Ising model on the close-packed bilayer, with J₁, J₁′, J₂, J₃, J₃′ and h

The infinite close-packed bilayer consists of the integer points (x, y, z) with z = 0 or 1 and x − y ≡ z mod 3, with metric R² = x² + xy + y² + 2z². Each site has a spin σ = ±1, and H = Σ J σᵢσⱼ − Σ h σᵢ, counting each pair once, with couplings labelled by symmetry class.

class | R² | example | pairs per site
1 | 3 | (0,0,0) to (1,1,0), Δz = 0 | 3
1′ | 3 | (0,0,0) to (1,0,1), Δz = ±1 | 3/2
2 | 6 | (0,0,0) to (0,2,1) | 3/2
3 | 9 | (0,0,0) to (3,0,0), Δz = 0 | 3
3′ | 9 | (0,0,0) to (2,1,1), Δz = ±1 | 3

Bound the ground-state energy per site, E₀, for (J₁, J₁′, J₂, J₃, J₃′, h) = (5, 2, −3, 2, 2, 22), (3, 2, 1, 1, −1, 25) and (8, 5, 6, 1, 3, 51).

With spatial averages M = ⟨σ⟩ and C = ⟨σᵢσⱼ⟩, the energy per site is E = 3J₁C₁ + (3/2)J₁′C₁′ + (3/2)J₂C₂ + 3J₃C₃ + 3J₃′C₃′ − hM. An inequality that holds in every state of a small cluster can be averaged over all the cluster's symmetry images. That makes it a linear constraint on these moments in any configuration, periodic or not. Below, a, b, c, … are the values on a cluster's sites, in order, and brackets give the classes of their pairs. Each step adds a constraint that the last optimum violates, and minimizes E again. The steps were picked from a wider search, with the final certificate known.

For (5, 2, −3, 2, 2, 22), E = −22M + 15C₁ + 3C₁′ − (9/2)C₂ + 6C₃ + 6C₃′. Term by term, E ≥ −113/2 at the moments (M, C₁, C₁′, C₂, C₃, C₃′) = (1, −1, −1, 1, −1, −1).
On the pair a (0,0,0), b (1,1,0) [in class 1], L₁ = ⟨(1−a)(1−b)⟩ = 1 − 2M + C₁ ≥ 0. It was −2 at the last optimum; now linear programming gives E ≥ −69/2 at (0, −1, −1, 1, −1, −1).
On the triangle a (0,0,0), b (−1,2,0), c (2,1,1) [ab in class 1; ac, bc in 3′], ⟨(a+b+c)²⟩ = 3 + 2C₁ + 4C₃′ ≥ 1, as the sum is odd, so L₂ = 1 + C₁ + 2C₃′ ≥ 0. It was −2; now E ≥ −57/2 at (0, −1, −1, 1, −1, 0).
On (0,0,0), (3,0,0), (0,3,0) [all pairs in class 3], (a+b+c)² ≥ 1 gives L₃ = 1 + 3C₃ ≥ 0. It was −2; now E ≥ −49/2 at (0, −1, −1, 1, −1/3, 0).
On (0,0,0), (1,1,0), (1,0,1) [ab in 1; ac, bc in 1′], (a+b+c)² ≥ 1 gives L₄ = 1 + C₁ + 2C₁′ ≥ 0. It was −2; now E ≥ −45/2 at (1, 1, −1, 1, −1/3, −1).
On (0,0,0), (2,1,1) [in class 3′], L₅ = ⟨(1−a)(1−b)⟩ = 1 − 2M + C₃′ ≥ 0. It was −2; now E ≥ −131/6 at (1/3, −1/3, −1/3, 1, −1/3, −1/3).
On the rhombus a (2,−1,0), b (0,0,0), c (3,0,0), d (1,1,0) [ab, ac, ad, bd, cd in 1; bc in 3], ⟨(a+b+c+d−1)²⟩ = 5 − 8M + 10C₁ + 2C₃ ≥ 1, so L₆ = 2 − 4M + 5C₁ + C₃ ≥ 0. It was −4/3; now E ≥ −329/18 at (5/18, −1/9, −4/9, 1, −1/3, −4/9).
On (0,0,0), (3,0,0), (0,2,1) [ac in 2; ab in 3; bc in 3′], (b+c−a)² ≥ 1 gives L₇ = 1 − C₂ − C₃ + C₃′ ≥ 0. It was −1/9; now E ≥ −547/30 at (1/3, −1/15, −7/15, 1, −1/3, −1/3).
On the centred triangle a (0,0,0), b (3,0,0), c (1,1,0), d (0,3,0) [ac, bc, cd in 1; ab, ad, bd in 3], ⟨(a+b+c+d−1)²⟩ = 5 − 8M + 6C₁ + 6C₃ ≥ 1, so L₈ = 2 − 4M + 3C₁ + 3C₃ ≥ 0. It was −8/15; now E ≥ −17 at (1/2, 0, −1/2, 1, 0, 0).
On the regular tetrahedron a (2,−1,0), b (0,0,0), c (1,1,0), d (1,0,1) [ab, ac, bc in 1; ad, bd, cd in 1′], ⟨(a+b+c+d−1)²⟩ = 5 − 8M + 6C₁ + 6C₁′ ≥ 1, so L₉ = 2 − 4M + 3C₁ + 3C₁′ ≥ 0. It was −3/2; now E ≥ −31/2 at (1/2, 0, 0, 1, 0, 0).
The certificate is E + 31/2 = (3/2)L₅ + (3/8)L₆ + (9/2)L₇ + (27/8)L₈ + L₉, in which no term is negative. From above, a search of periodic cells suggests σ = −1 only at (0,0,0), (0,2,1), with periods (2,2,0), (−2,4,0) (8-site cell). Per cell 12 of 24, 6 of 12, 0 of 12, 12 of 24 and 12 of 24 pairs are antiparallel, which matches the optimum, so E₀ = −31/2.
Relative to the ordering energy (a uniformly random configuration’s energy minus this one’s), 31/2, the gap went 265%, 123%, 84%, 58%, 45%, 41%, 18%, 18%, 9.7%, 0, and dropping one constraint reopens it to 13% (L₅), 2.2% (L₆), 8.3% (L₇), 12% (L₈) or 9.7% (L₉). For general couplings the multipliers are (3h − 6J₁ − 3J₁′ − 6J₃ − 6J₃′)/4 on L₅, (6J₁ − 9J₁′ − 18J₃ − 18J₃′ + 3h)/16 on L₆, (6J₁ + 3J₁′ + 6J₃ + 18J₃′ − 3h)/4 on L₇, (6J₁ + 7J₁′ + 30J₃ + 30J₃′ − 5h)/16 on L₈, J₁′/2 on L₉ and (3h − 6J₁ − 3J₁′ − 6J₂ − 6J₃ − 18J₃′)/4 on (1 − C₂). Varying h alone, the proof holds for 22 ≤ h ≤ 28.

For (3, 2, 1, 1, −1, 25), E = −25M + 9C₁ + 3C₁′ + (3/2)C₂ + 3C₃ − 3C₃′. With L₁ to L₉, E ≥ −45/2 at (1, 1, −1/3, −1, −1/3, 1).
On (0,0,0), (3,0,0) [in class 3], L₁₀ = ⟨(1−a)(1−b)⟩ = 1 − 2M + C₃ ≥ 0. It was −4/3; now E ≥ −37/2 at (1, 1, −1/3, −1, 1, 1).
On (0,0,0), (0,2,1) [in class 2], L₁₁ = ⟨(1−a)(1−b)⟩ = 1 − 2M + C₂ ≥ 0. It was −2; now E ≥ −31/2 at (1, 1, −1/3, 1, 1, 1).
On (0,0,0), (1,0,1) [in class 1′], L₁₂ = ⟨(1−a)(1−b)⟩ = 1 − 2M + C₁′ ≥ 0. It was −4/3, but (1/2, 0, 0, 0, 0, 1) still reaches −31/2.
On the sites of L₂, (a+b−c)² ≥ 1 gives L₁₃ = 1 + C₁ − 2C₃′ ≥ 0. It was −1; now E ≥ −14 at (1/2, 0, 0, 0, 0, 1/2).
On a (2,−1,0), b (0,0,0), c (3,0,0), d (1,1,0), e (1,0,1) [ab, ac, ad, bd, cd in 1; ae, be, de in 1′; ce in 2; bc in 3], ⟨(a+b+c+d+e−2)²⟩ = 9 − 20M + 10C₁ + 6C₁′ + 2C₂ + 2C₃ ≥ 1, so L₁₄ = 4 − 10M + 5C₁ + 3C₁′ + C₂ + C₃ ≥ 0. It was −1; now E ≥ −27/2 at (3/5, 1/5, 1/5, 1/5, 1/5, 3/5).
On the regular octahedron a (0,0,0), b (1,1,0), c (−1,2,0), d (1,0,1), e (−1,1,1), f (0,2,1) [ab, ac, bc, de, df, ef in 1; ad, ae, bd, bf, ce, cf in 1′; af, be, cd in 2], ⟨(a+b+c+d+e+f−3)²⟩ = 15 − 36M + 12C₁ + 12C₁′ + 6C₂ ≥ 1, so L₁₅ = 7 − 18M + 6C₁ + 6C₁′ + 3C₂ ≥ 0. It was −4/5; now E ≥ −79/6 at (2/3, 1/3, 1/3, 1/3, 1/3, 2/3).
The certificate is E + 79/6 = 5L₁ + 3L₁₀ + (1/4)L₁₁ + (1/2)L₁₂ + (3/2)L₁₃ + (5/12)L₁₅. Take σ = −1 only where 4x − y ≡ 0, 7 mod 18 (12-site cell). Per cell 12 of 36, 6 of 18, 6 of 18, 12 of 36 and 6 of 36 pairs are antiparallel, which matches the optimum, so E₀ = −79/6.
Relative to the ordering energy, 79/6, the gap went 71%, 41%, 18%, 18%, 6.3%, 2.5%, 0, and dropping one constraint reopens it to 16% (L₁), 18% (L₁₀), 2.5% (L₁₁), 2.5% (L₁₂), 10% (L₁₃) or 2.5% (L₁₅). As M = 2/3 − (1/2)L₁ − (1/4)L₁₁ − (1/2)L₁₂ + (1/12)L₁₅, any configuration within ε of E₀ has 2/3 − ε ≤ M ≤ 2/3 + (1/5)ε.

For (8, 5, 6, 1, 3, 51), E = −51M + 24C₁ + (15/2)C₁′ + 9C₂ + 3C₃ + 9C₃′. With L₁ to L₁₅, E ≥ −361/14 at (2/7, −1/7, 1/21, −3/7, −1/7, −3/7).
On a (0,0,0), b (1,1,0), c (−1,2,0), d (0,3,0), e (1,0,1), f (−1,1,1), g (2,1,1), k (0,2,1), add these lines, whose means follow the arrows:
  −3(a + b + c + d + e + f + g + k) → −24M
  ab + ac + bc + bd + cd + ef + eg + ek + fk + gk → 10C₁
  ae + af + be + bg + bk + cf + ck + dk → 8C₁′
  ak + bf + ce + dg → 4C₂
  ad + fg → 2C₃
  ag + cg + de + df → 4C₃′
Over 2⁸ states the least sum is −8, so L₁₆ = 4 − 12M + 5C₁ + 4C₁′ + 2C₂ + C₃ + 2C₃′ ≥ 0. It was −38/21; now E ≥ −97/4 at (1/3, −1/3, 1/2, −1/3, 1, −1/3).
On a (2,−1,0), b (0,0,0), c (−2,1,0), d (1,1,0), e (−1,2,0), f (0,3,0), g (0,−1,1), k (1,0,1), l (−1,1,1), m (2,1,1), o (0,2,1), p (−2,3,1), add:
  −(a + c + f + g + m + p) − 2(b + d + e + k + l + o) → −18M
  ab + ad + bc + bd + be + ce + de + df + ef + gk + gl + kl + km + ko + lo + lp + mo + op → 18C₁
  −(ak + bg + bk + bl + cl + dk + dm + do + el + eo + ep + fo) → −12C₁′
  bo + dl + ek → 3C₂
Over 2¹² states the least sum is −13, so L₁₇ = 13 − 18M + 18C₁ − 12C₁′ + 3C₂ ≥ 0. It was −6; now E ≥ −1129/52 at (23/78, −7/39, 7/26, −16/39, 1, −16/39).
On the sites of L₁₇, add:
  −7(a + c + f + g + m + p) − 14(b + d + e + k + l + o) → −126M
  3(ab + ad + bc + bd + be + ce + de + df + ef + gk + gl + kl + km + ko + lo + lp + mo + op) → 54C₁
  3(bk + bl + dk + do + el + eo) + ak + bg + cl + dm + ep + fo → 24C₁′
  7(bo + dl + ek) + 2(ag + am + cg + cp + fm + fp) → 33C₂
  2(al + ao + bm + bp + ck + co + dg + dp + eg + em + fk + fl) → 24C₃′
Over 2¹² states the least sum is −51, so L₁₈ = 17 − 42M + 18C₁ + 8C₁′ + 11C₂ + 8C₃′ ≥ 0. It was −166/39; now E ≥ −127/6 at (11/36, −7/54, 7/18, −1/6, −7/54, −7/18).
On a (2,−1,0), b (0,0,0), c (3,0,0), d (1,1,0), e (−1,2,0), f (2,2,0), g (0,3,0), k (2,−2,1), l (0,−1,1), m (3,−1,1), o (1,0,1), p (−1,1,1), r (2,1,1), s (0,2,1), add:
  −3(f + g + k + l) − 6(c + e + m + p) − 7(a + b + r + s) − 9(d + o) → −82M
  3(ad + bd + or + os) + 2(ab + ac + be + cd + cf + de + eg + km + lp + mo + mr + op + ps + rs) + df + dg + ko + lo → 44C₁
  2(cm + ep) + am + ao + bo + bp + cr + do + dr + ds + es → 13C₁′
  2(ar + bs + co + dm + dp + eo) + al + bk + fs + gr → 16C₂
  ae + af + bc + bg + kr + ls + ms + pr → 8C₃
  2(as + br) + ap + bm + ck + cs + dk + dl + el + er + fm + fo + go + gp → 16C₃′
Over 2¹⁴ states the least sum is −33, so L₁₉ = 33 − 82M + 44C₁ + 13C₁′ + 16C₂ + 8C₃ + 16C₃′ ≥ 0. It was −71/27; now E ≥ −3647/174 at (124/261, 1/29, 107/261, −13/261, 23/261, −13/261).
On the sites of L₁₇, add:
  −6(a + c + f + g + m + p) − 16(b + d + e + k + l + o) → −132M
  4(bd + be + de + kl + ko + lo) + 2(ab + ad + bc + ce + df + ef + gk + gl + km + lp + mo + op) → 48C₁
  4(bk + bl + dk + do + el + eo) + ak + bg + cl + dm + ep + fo → 30C₁′
  6(bo + dl + ek) + ag + am + cg + cp + fm + fp → 24C₂
  ae + bf + cd + go + kp + lm → 6C₃
  2(al + ao + bm + bp + ck + co + dg + dp + eg + em + fk + fl) → 24C₃′
Over 2¹² states the least sum is −48, so L₂₀ = 8 − 22M + 8C₁ + 5C₁′ + 4C₂ + C₃ + 4C₃′ ≥ 0. It was −38/87; now E ≥ −10097/490 at (232/735, −181/735, 67/245, 97/735, 121/245, −271/735).
On a cluster of 18 sites, optimized weights (not listed), checked on all 2¹⁸ states, give L₂₁ = 71 − 177M + 87C₁ + 24C₁′ + 30C₂ + 12C₃ + 33C₃′ ≥ 0. It was −493/245; now E ≥ −21177/1042 at (189/521, −65/521, 153/521, −365/1563, 49/521, 137/1563).
The certificate is E + 21177/1042 = (186/521)L₁₆ + (473/4168)L₁₇ + (183/4168)L₁₈ + (9/521)L₁₉ + (321/521)L₂₀ + (82/521)L₂₁. Take σ = −1 only where 3x + y − z ≡ 0, 2, 4 mod 10 (20-site cell). Per cell 32 of 60, 10 of 30, 18 of 30, 32 of 60 and 26 of 60 pairs are antiparallel, and the moments are (2/5, −1/15, 1/3, −1/5, −1/15, 2/15), so −21177/1042 ≤ E₀ ≤ −203/10. The gap, (183/4168)·(8/15) = 61/2605, comes from L₁₈ = 8/15. The search did not close it.
Relative to the ordering energy, 203/10, the gap went 27%, 19%, 7.0%, 4.3%, 3.3%, 1.5%, 0.12%, and dropping one constraint widens it to 0.14% (L₁₆), 0.67% (L₁₇), 0.77% (L₁₈), 0.13% (L₁₉), 1.1% (L₂₀) or 1.5% (L₂₁). The simpler choice of σ = −1 only at (0,0,0), (1,3,1), with periods (2,2,0), (−2,4,0) (8-site cell) has moments (1/2, 0, 1/3, 0, 0, 1/3), so the certificate's nonzero terms are L₁₈ = 4/3, L₁₉ = 5/3 and L₂₁ = 3/2, and it lies (183/4168)·(4/3) + (9/521)·(5/3) + (82/521)·(3/2) = 337/1042 above the lower bound.

The searches whose results were kept took 4 s.